H, 2 bohr off the centre of a cavity of radius 4, m = 1: a lower bound from the local energy, built term by term

An electron moves at distance a from a nucleus A of charge 1, fixed on the z axis at z = −1. Its distance from the point B on that axis at z = 1 is b, and a hard wall confines it to b ≤ 4. E is the lowest level with angular momentum 1 about the z axis. In atomic units
  H = −∇²/2 + V, with V = −1/a.
A large variational calculation gives E ≈ 0.226853 (computed). The task is to prove a lower bound without a basis set.

The configurations are |a − b| ≤ 2 ≤ a + b with b ≤ 4. Let c = (a² + b² − 4)/(2ab), the cosine of the angle between the directions to A and B. The lowest state is unique and has no nodes beyond those that its symmetry forces, so it is χ times a function of a and b, where χ = x + iy. As ∇²χ = 0, ∇²(χf) = χΔf, where Δf = ∇²f + 2∇χ·∇f/χ. Then
  |∇a|² = 1, |∇b|² = 1, ∇a·∇b = c, Δa = 4/a, Δb = 4/b.

The local energy of φ = χ exp(−S) is
  W = Hφ/φ = V + ΔS/2 − |∇S|²/2.
For any state ψ of this form, integration by parts gives ⟨ψ|H − W|ψ⟩ = ∫|∇ψ − ψ∇φ/φ|²/2 ≥ 0, so E ≥ inf W (Barta's inequality). Here S must be finite inside the region. It may have cusps, but no kink across a surface, which would add a delta function to W. W is concave in the coefficients of S, so optimizing them is a convex problem with one constraint for each configuration, and only a few constraints are active. Adding a multiple of f to S changes W at the rate Δf/2 − ∇S·∇f. It can raise the best bound by at most its coefficient times the sum of these rates, weighted by the active constraints' Lagrange multipliers. Limits are for ε → 0⁺. Where W diverges, the constraint is that its leading coefficient is not negative, and the rates are those of that coefficient. The rates use the printed coefficients. Multipliers and optimized values are only computed. The multipliers add up to 1, apart from those where W diverges, and negligible ones are left out. “Proved” means that W ≥ the bound, with its denominators cleared, was verified rigorously for all configurations by Bernstein subdivision. Proved bounds are rounded down, and the gaps and their percentages come from the bounds and E as printed.

Start with S = αa + β ln(16 − b²), for which
  W = (2α − 1)/a − α²/2 − 5β/(16 − b²) + 2αβbc/(16 − b²) − 2(β² + β)b²/(16 − b²)².
With β = −1 and α = 0.5, E ≥ 0.124 is proved, which leaves a gap of 0.10 to the computed E.
At the optimum, the active constraints are:
  (1) a = 4, b = 2 (on the axis, on the side of B): W = −α²/2 + αβ/3 − β²/18 + α/2 − 17β/36 − 1/4, multiplier 1
  (2) a = 2, b = 4 − ε (at the wall, on the axis, on the side of A): ε²W → −β²/2 − β/2, multiplier 0.39
  (3) a = ε, b = 2 + ε (at A): εW → 2α − 1, multiplier 0.17
Constraint (1) lies on a = 2 + b, where
  W = −5β/(16 − b²) − 2βb²/(16 − b²)² + (2α − 1)/(2 + b) − (α − 2βb/(16 − b²))²/2.

Each new term comes from a scan of simple ones, with constants sized from the variational wave function. Every candidate in turn is added, with all the coefficients roughly optimized, and one is picked by how much of the gap it closes, with a penalty for a long Δf. The other candidates shown are sampled afterwards, favouring those that gain, but leaving out any that beat it or nearly tie. Pairs of the candidates shown are tried too, though some may be skipped. A pair is kept only if it looks clearly better than those tried that include the term picked and have no tiny coefficient. The search also tries dropping a term that it added earlier, or changing any constant in it. These tries are reported only when they are adopted.

Round 1. About 40 candidates are tried for a term γf, including these:
  f = ln(20 + b²), Δf = 10/(20 + b²) − 4b²/(20 + b²)².
  f = b⁴, Δf = 28b².
  f = (a² − b²)², Δf = 32.
  f = b², Δf = 10.
  f = b⁴/(10 + a), Δf = 28b²/(10 + a) − 4b⁴/(a(10 + a)²) − 8b³c/(10 + a)² + 2b⁴/(10 + a)³.
  f = b³, Δf = 18b.
  f = ln(10 + a²), Δf = 10/(10 + a²) − 4a²/(10 + a²)².
With all the coefficients optimized again:
  f | rates at (1), (2), (3) | weighted sum | best γ | bound
  ln(20 + b²) | 0.056, 0, 0 | 0.056 | 0.12 | 0.128
  b⁴ | 29, 0, 0 | 29 | 0.00059 | 0.140
  (a² − b²)² | −64, 0, 0 | −64 | −0.0014 | 0.165
  b² | 1.7, 0, 0 | 1.7 | 0.0059 | 0.131
  b⁴/(10 + a) | 2.0, 0, −0.32 | 1.9 | 0.0065 | 0.137
  b³ | 8, 0, 0 | 8 | 0.0020 | 0.138
  ln(10 + a²) | −0.11, 0, 0 | −0.11 | −0.71 | 0.137
Keep (a² − b²)², so that S = αa + β ln(16 − b²) + γ(a² − b²)².
With γ = −0.0014, β = −1 and α = 0.51, E ≥ 0.165 is proved, which leaves a gap of 0.062.
At the optimum, the active constraints are:
  (1) a = 2.93, b = 1.85 (on the side of B): multiplier 1
  (2) a = 2, b = 4 − ε (at the wall, on the axis, on the side of A): ε²W → −β²/2 − β/2, multiplier 0.49

Round 2. About 35 candidates are tried for a term δf, including these:
  f = a/(26 − b²), Δf = 4/(a(26 − b²)) + 10a/(26 − b²)² + 4bc/(26 − b²)² + 8ab²/(26 − b²)³.
  f = a/(46 − b²), Δf = 4/(a(46 − b²)) + 10a/(46 − b²)² + 4bc/(46 − b²)² + 8ab²/(46 − b²)³.
  f = a³, Δf = 18a.
  f = b³.
  f = ab², Δf = 10a + 4b²/a + 4bc.
With all the coefficients optimized again:
  f | rates at (1), (2) | weighted sum | best δ | bound
  a/(26 − b²) | 0.024, 0 | 0.024 | 0.75 | 0.178
  a/(46 − b²) | 0.0062, 0 | 0.0062 | 5.2 | 0.191
  a³ | 8.8, 0 | 8.8 | 0.0020 | 0.177
  b³ | 9.9, 0 | 9.9 | 0.0030 | 0.189
  ab² | 10, 0 | 10 | 0.0032 | 0.193
Keep ab², so that S = αa + β ln(16 − b²) + γ(a² − b²)² + δab².
With δ = 0.003, γ = −0.001, β = −1 and α = 0.49, E ≥ 0.192 is proved, which leaves a gap of 0.035.
At the optimum, the active constraints are:
  (1) a = 3.54, b = 2.71 (on the side of B): multiplier 0.95
  (2) a = 0.2, b = 2.2 (on the axis, on the side of A): multiplier 0.05
  (3) a = 2, b = 4 − ε (at the wall, on the axis, on the side of A): ε²W → −β²/2 − β/2, multiplier 0.17
Constraint (2) lies on a = b − 2, where
  W = 4γ(b − 2)² + 5δ(b − 2) − 8γb(b − 2) + 2δb + 4γb² − 5β/(16 − b²) − 2βb²/(16 − b²)² + (2α − 1)/(b − 2) + 2δb²/(b − 2) − (α − 16γ(b − 1)(b − 2) + 16γb(b − 1) + 2δb(b − 2) + δb² − 2βb/(16 − b²))²/2.

Round 3. About 35 candidates are tried for a term ηf, including these:
  f = ab, Δf = 4a/b + 4b/a + 2c. It makes εW → 4η at a = 2 + ε, b = ε, so η ≥ 0.
  f = b³.
  f = b⁴/(1 + a), Δf = 28b²/(1 + a) − 4b⁴/(a(1 + a)²) − 8b³c/(1 + a)² + 2b⁴/(1 + a)³.
  f = a²b², Δf = 10a² + 10b² + 8abc.
  f = a³.
  f = b⁴.
  f = ln(16 + a² − b²), Δf = −16/(16 + a² − b²)².
With all the coefficients optimized again:
  f | rates at (1), (2), (3) | weighted sum | best η | bound
  ab | −1.8, 21, 0 | −0.66 | no gain (meaning under about 1% of what is left to gain)
  b³ | 0.092, 7.3, 0 | 0.45 | 0.0021 | 0.193
  b⁴/(1 + a) | 2.0, −140, 0 | −5.1 | −0.0011 | 0.198
  a²b² | 1.6, 24, 0 | 2.7 | 0.00023 | 0.193
  a³ | −7.6, 1.7, 0 | −7.1 | −0.0026 | 0.207
  b⁴ | 15, 31, 0 | 16 | 0.00024 | 0.196
  ln(16 + a² − b²) | −0.087, 0.24, 0 | −0.071 | −0.10 | 0.197
Keep a³, so that S = αa + β ln(16 − b²) + γ(a² − b²)² + δab² + ηa³.
With η = −0.003, δ = 0.007, γ = −0.0005, β = −1 and α = 0.48, E ≥ 0.2069 is proved, which leaves a gap of 0.020.
At the optimum, the active constraints are:
  (1) a = 2.32, b = 0.32 (on the axis, on the side of B): multiplier 0.74
  (2) a = 3.83, b = 3.29 (on the side of B): multiplier 0.26
  (3) a = 2, b = 4 − ε (at the wall, on the axis, on the side of A): ε²W → −β²/2 − β/2, multiplier 0.17

Round 4. About 35 candidates are tried for a term ζf, including these:
  f = b⁴/(3 + a), Δf = 28b²/(3 + a) − 4b⁴/(a(3 + a)²) − 8b³c/(3 + a)² + 2b⁴/(3 + a)³.
  f = a³b², Δf = 10a³ + 18ab² + 12a²bc.
  f = a²/(10 + a), Δf = 10/(10 + a) − 8a/(10 + a)² + 2a²/(10 + a)³.
  f = b⁴.
  f = ln(2 + b²), Δf = 10/(2 + b²) − 4b²/(2 + b²)².
  f = a², Δf = 10.
  f = ln(46 − b²), Δf = −10/(46 − b²) − 4b²/(46 − b²)².
With all the coefficients optimized again:
  f | rates at (1), (2), (3) | weighted sum | best ζ | bound
  b⁴/(3 + a) | 0.25, −15, 0 | −3.7 | −0.0049 | 0.2170
  a³b² | 70, −550, 0 | −91 | −0.000030 | 0.2090
  a²/(10 + a) | 0.19, −0.50, 0 | 0.011 | 0.031 | 0.2074
  b⁴ | 1.4, −110, 0 | −28 | −0.00044 | 0.2129
  ln(2 + b²) | 2.2, −0.67, 0 | 1.5 | 0.0066 | 0.2118
  a² | 2.86, −7.64, 0 | 0.13 | 0.0028 | 0.2074
  ln(46 − b²) | −0.10, 0.18, 0 | −0.027 | −0.13 | 0.2102
Keep b⁴/(3 + a), so that S = αa + β ln(16 − b²) + γ(a² − b²)² + δab² + ηa³ + ζb⁴/(3 + a).
With ζ = −0.005, η = −0.0053, δ = 0.0123, γ = 0.0004, β = −1 and α = 0.46, E ≥ 0.2166 is proved, which leaves a gap of 0.010.

In all, S = 0.46a − ln(16 − b²) + 0.0004(a² − b²)² + 0.0123ab² − 0.0053a³ − 0.005b⁴/(3 + a)
gives E ≥ 0.2166. The gap is 10% of the first one. Optimized, all the terms give 0.2170, and leaving out one that was added earlier would give:
  without (a² − b²)²: 0.2151
  without ab²: 0.190
  without a³: 0.194